CH⁶⁺ at a bond length of 5, lowest δ state: a two-sided bound from Temple's inequality, and the terms that raise the lower bound

An electron moves around two fixed nuclei on the z axis: A, of charge 6, at z = −2.5, and B, of charge 1, at z = 2.5. Its distances are a from A and b from B. E is the lowest level with angular momentum 2 about the z axis. In atomic units, without the constant Coulomb energy between A and B,
  H = −∇²/2 + V, with V = −6/a − 1/b.
The task is to bound E from both sides, without a basis set. Proved bounds are rounded outwards at each step, starting from unrounded values. The window and the final percentages come from the printed energies, and a number after “at most” is rounded up.

Use the prolate spheroidal coordinates λ = (a + b)/5 and μ = (a − b)/5, and let p = λ² − μ², so that λ ≥ 1, −1 ≤ μ ≤ 1 and V = 2μ/p − 14λ/(5p). The lowest state is unique and has no nodes beyond those that its symmetry forces, so it is χ times a function of λ and μ, where χ = (x + iy)². As ∇²χ = 0, ∇²(χf) = χΔf, where Δf = ∇²f + 2∇χ·∇f/χ. Then
  |∇λ|² = 4(λ² − 1)/(25p), |∇μ|² = 4(1 − μ²)/(25p), ∇λ·∇μ = 0, Δλ = 24λ/(25p), Δμ = −24μ/(25p).

Let E₁ be the next level among states of this form, or the start of their continuum if there is none. On these states (H − E)(H − E₁) ≥ 0, as no level lies between. For a trial state with mean ⟨H⟩ < E₁ and variance σ² = ⟨H²⟩ − ⟨H⟩², that gives
  ⟨H⟩ − σ²/(E₁ − ⟨H⟩) ≤ E ≤ ⟨H⟩ (Temple's inequality).
E₁ may be replaced by a proved lower bound that is still above ⟨H⟩, but not by a variational estimate, which is too high. So first bound E₁ from below.

Give the nuclei shares κ₁ and κ₂ of the kinetic energy, with κ₁ + κ₂ = 1. The two parts are hydrogen-like, with levels −18/(κ₁n²) and −1/(2κ₂n²) for n ≥ 3. At the best split, these add up to −(6/n₁ + 1/n₂)²/2. By Weyl's inequality, n₁ = n₂ = 3 bounds the lowest level, and n₁ = 4, n₂ = 3 the second. This proves E₁ ≥ −121/72 ≥ −1.681.

That argument ignores how much the two nuclei's lowest orbitals overlap. The Birman–Schwinger principle uses it. Let T = (k² − ∇²)/2. The eigenvalues of T⁻¹(1/a) are 1/(kn) for n ≥ 3, and the largest belongs to the Sturmian χ exp(−ka). So in the inner product ⟨f|T|g⟩,
  kT⁻¹(6/a + 1/b) ≤ 7/4 + (6Π₁ + Π₂)/12,
where Π₁ and Π₂ project on the two nuclei's Sturmians. Their overlap is O = (1 + w + 2w²/5 + w³/15) exp(−w), with w = 5k, so the second largest eigenvalue of 6Π₁ + Π₂ is Λ = 3.5 − √(6.25 + 6O²). At most one level lies below −k²/2 if 7/4 + Λ/12 ≤ k. Iterate, working from unrounded values and rounding k up:
  k | O | Λ | 7/4 + Λ/12
  1.84 | 0.0097 | 0.9999 | 1.8333
The condition holds at k = 1.84, which proves E₁ ≥ −1.693.

The better of these is E₁ ≥ −1.681. Now take ψ = χP exp(−S). For any function g,
  H(χg exp(−S)) = χ(Wg + ∇S·∇g − Δg/2) exp(−S), with W = V + ΔS/2 − |∇S|²/2.
The variance is the mean square of Hψ/ψ − ⟨H⟩, the deviation of the local energy. Each round shows how much of it lies in a few regions, but chooses its term by scanning a fixed list of 18 terms for P and 3 for S. A constant in a denominator is tried at two values, and the better is used. Terms are ranked by the lower bound that they give. The best term, one of the next four, the one with the lowest ⟨H⟩ and a few drawn at random are shortlisted and optimized more thoroughly, and the best of them is kept. A large variational calculation, which is no part of the proof, is done first to set the regions and the constants, to measure gains and to judge when to stop.
The tables below are only computed. Those of the shortlists use unrounded values, and leave out near-ties with the best. For each state that is kept, P is optimized again after S is rounded, and ⟨H⟩ and σ² are enclosed by quadrature with rigorous error bounds.

Start with S = 5.07λ + 4.92μ and P = 1.
Then ⟨H⟩ ≈ −2.1929201 and σ² ≤ 9.17×10⁻⁵. Temple's correction is at most 9.17×10⁻⁵/0.511 ≤ 1.80×10⁻⁴, which proves −2.193101 ≤ E ≤ −2.192920.

Round 1. Of five regions, which may overlap, those with the most variance are:
  region | probability | share of σ² | mean deviation there
  a < 1 | 11% | 16% | within ±0.0005
  λ > 1.74 | 8% | 16% | 0.012
  μ > −0.5 | 11% | 57% | −0.014
With S = αλ + βμ, some shortlisted terms for P have these values of ∇S·∇g − Δg/2:
  g = μ: (4β + 12μ − 4βμ²)/(25p)
  g = 1/λ: (4/λ³ + 4α/λ² + 8/λ − 4α)/(25p)
  g = λ²μ²: (−4λ² + 4μ² − 8αλμ² + 8βλ²μ + 8αλ³μ² − 8βλ²μ³)/(25p)
  g = μ⁴: (24(3μ⁴ − μ²) + 16β(μ³ − μ⁵))/(25p)
  g = μ²: (−4 + 8βμ + 28μ² − 8βμ³)/(25p)
  g = μ³: (12(4μ³ − μ) + 12β(μ² − μ⁴))/(25p)
With all the parameters optimized again for each shortlisted term:
  term | its coefficient | ⟨H⟩ | σ² | lower bound
  μ in P | no gain (meaning under about 1% of what is left to gain)
  1/λ in P | −0.075 | −2.1929320 | 7.08×10⁻⁵ | −2.193070
  λ²μ² in P | 0.0092 | −2.1929119 | 9.09×10⁻⁵ | −2.193089
  μ⁴ in P | 0.026 | −2.1929536 | 4.43×10⁻⁵ | −2.193040
  μ³ in S | 0.040 | −2.1929585 | 3.72×10⁻⁵ | −2.193031
  μ² in P | 0.11 | −2.1929650 | 2.73×10⁻⁵ | −2.193018
  μ³ in P | −0.043 | −2.1929592 | 3.64×10⁻⁵ | −2.193030
Keep μ² in P. Rounded, S = 5.07λ + 4.76μ and P = 1 + 0.11μ².
Then ⟨H⟩ ≈ −2.19296635 and σ² ≤ 2.67×10⁻⁵. Temple's correction is at most 2.67×10⁻⁵/0.511 ≤ 5.23×10⁻⁵, which proves −2.1930187 ≤ E ≤ −2.1929663.

Round 2. Of five regions, which may overlap, those with the most variance are:
  region | probability | share of σ² | mean deviation there
  a < 1 | 11% | 14% | 0.0004
  λ > 1.74 | 8% | 50% | 0.012
  μ < −0.9 | 7% | 12% | 0.0007
With S = αλ + βμ, some shortlisted terms for P have these values of ∇S·∇g − Δg/2:
  g = λμ⁴: (12λ(5μ⁴ − 2μ²) + 16βλ(μ³ − μ⁵) + 4αμ⁴(λ² − 1))/(25p)
  g = λ³: (12λ − 12αλ² − 48λ³ + 12αλ⁴)/(25p)
  g = 1/(0.5 + λ): (4α(1 − λ²)/(0.5 + λ)² + 12λ/(0.5 + λ)² + 4(1 − λ²)/(0.5 + λ)³)/(25p)
With all the parameters optimized again for each shortlisted term:
  term | its coefficient | ⟨H⟩ | σ² | lower bound
  μ in P | −0.19 | −2.19296582 | 2.59×10⁻⁵ | −2.1930164
  λμ⁴ in P | −0.0036 | −2.19296487 | 2.71×10⁻⁵ | −2.1930179
  λ³ in P | −0.0077 | −2.19298319 | 3.90×10⁻⁶ | −2.1929908
  1/(0.5 + λ) in P | −0.20 | −2.19298385 | 2.26×10⁻⁶ | −2.1929883
Keep 1/(0.5 + λ) in P. Rounded, S = 5.14λ + 4.76μ and P = 1 + 0.097μ² − 0.203/(0.5 + λ).
Then ⟨H⟩ ≈ −2.192983959 and σ² ≤ 2.24×10⁻⁶. Temple's correction is at most 2.24×10⁻⁶/0.511 ≤ 4.39×10⁻⁶, which proves −2.19298835 ≤ E ≤ −2.19298395.
The last table's best bound is within the search's tolerance of the large calculation's E, so stop here.

The window is 4.4×10⁻⁶ wide, at most 2.1×10⁻⁶ of the binding energy below the continuum for this symmetry at 0. The large variational calculation gives E ≈ −2.19298516 and E₁ ≤ −1.331 (computed). So 72% of the window lies below E, and a better bound on E₁ could cut Temple's correction by at most 41%.